Hydrogen in a spherical cavity with a harmonic potential and a Robin wall: Temple and Lehmann bounds

In atomic units, H = −½∇² − 1/r + 0.03125r² acts in the 3D continuum region r < 3, with ∂ψ/∂r = −½ψ at r = 3. Enclose E, the lowest level with ℓ = 0. Levels are counted within that sector.

Bounds, including intermediate ones, are rounded outwards (lower ones down, upper ones up). Gaps and percentages come from the printed numbers.

If E < ρ ≤ E₂, the second level, then (H − E)(H − ρ) ≥ 0. That gives Temple's E ≥ ⟨H⟩ − variance/(ρ − ⟨H⟩) whenever ⟨H⟩ < ρ. A polynomial with one node whose local energy Hψ/ψ is proved to exceed 0.454 shows that E₂ does too. Rounding down, take ρ = 0.45.

Put r = 3x and write the radial function as f(x). On 0 < x < 1,
  Hf = [−16x f″ − 32f′ − (96 − 81x³)f]/(288x).
The measure is x² dx, and f needs f′(1) = −(3/2)f(1). The first three basis functions are
  f₁ = 5 − 3x,  Hf₁ = −(4/3)/x + 1 + (45/32)x² − (27/32)x³
  f₂ = 7x − 5x²,  Hf₂ = −(7/9)/x − 2/3 + (5/3)x + (63/32)x³ − (45/32)x⁴
  f₃ = 9x² − 7x³,  Hf₃ = −3 + (5/3)x + (7/3)x² + (81/32)x⁴ − (63/32)x⁵
i, j | ⟨fᵢ, fⱼ⟩ | ⟨fᵢ, Hfⱼ⟩ | ⟨Hfᵢ, Hfⱼ⟩
1, 1 | 79/30 | −485/672 | 821243/1290240
1, 2 | 41/20 | −6043/16128 | 3679103/7741440
2, 2 | 179/105 | −377/3456 | 4237991/10644480
1, 3 | 5/3 | −193/896 | 722615/2128896
2, 3 | 81/56 | 3/256 | 8827331/25546752
3, 3 | 319/252 | 697/5280 | 22466033/55351296

Alone, f₁ has ⟨H⟩ = −2425/8848 ≈ −0.2741 and variance 0.1666. Subtracting 0.1666/0.7241 ≈ 0.2301 gives E ≥ −0.505.
The 2×2 secular equation ε² − 0.0648703ε − 0.215072 ≈ 0 has roots −0.43245 and 0.49733 (rounded up), so E ≤ −0.43245. Lehmann's vector, which maximizes the Temple bound, is near
  f = f₁ + f₂ = 5 + 4x − 5x²,
  Hf = −(19/9)/x + 1/3 + (5/3)x + (45/32)x² + (9/8)x³ − (45/32)x⁴,
with ⟨H⟩ = −47785/255168 ≈ −0.1873 and variance 0.2002. Subtracting 0.2002/0.6373 ≈ 0.3141 gives E ≥ −0.502.
The 3×3 secular equation ε³ − 2.53933ε² − 0.205108ε + 0.525647 ≈ 0 has roots −0.45465, 0.45543 and 2.5386 (rounded up), so E ≤ −0.45465. Lehmann's vector is near
  f = 10f₁ − 17f₂ + 6f₃ = 50 − 149x + 139x² − 42x³,
  Hf = −(1/9)/x + 10/3 − (55/3)x + (449/16)x² − (1341/32)x³ + (1251/32)x⁴ − (189/16)x⁵,
with ⟨H⟩ ≈ 0.022 and variance 0.2080. Subtracting 0.2080/0.428 ≈ 0.486 gives E ≥ −0.464.

More polynomials close the gap, which is given relative to Δ = E₂ − E ≈ 0.911:
functions | Ritz upper | Temple with Ritz's vector | Lehmann lower | gap/Δ | seconds
1 | −0.27 | −0.51 | −0.51 | 0.26 | 0.002
2 | −0.432 | −0.558 | −0.502 | 0.077 | 0.002
3 | −0.4546 | −0.4763 | −0.4633 | 0.0095 | 0.003
4 | −0.45621 | −0.45740 | −0.45678 | 6.3e-4 | 0.005
6 | −0.4562529 | −0.4562549 | −0.4562540 | 1.2e-6 | 0.008
8 | −0.45625292622 | −0.45625292745 | −0.45625292676 | 5.9e-10 | 0.01

At ρ = 0.45, raising the lower bound from −0.4633 to −0.45625292676 closes 81% of the 3-function gap.

Local-energy bounds on the same level as the outer wall moves:
outer wall's r | lower | upper
2.1 | −0.55348 | −0.55347
2.7 | −0.47804 | −0.47803
3 | −0.45626 | −0.45625
3.9 | −0.42811 | −0.42810
Enlarging the cavity from 2.1 to 2.7 raises the level, which couldn't happen with ψ = 0 on that wall.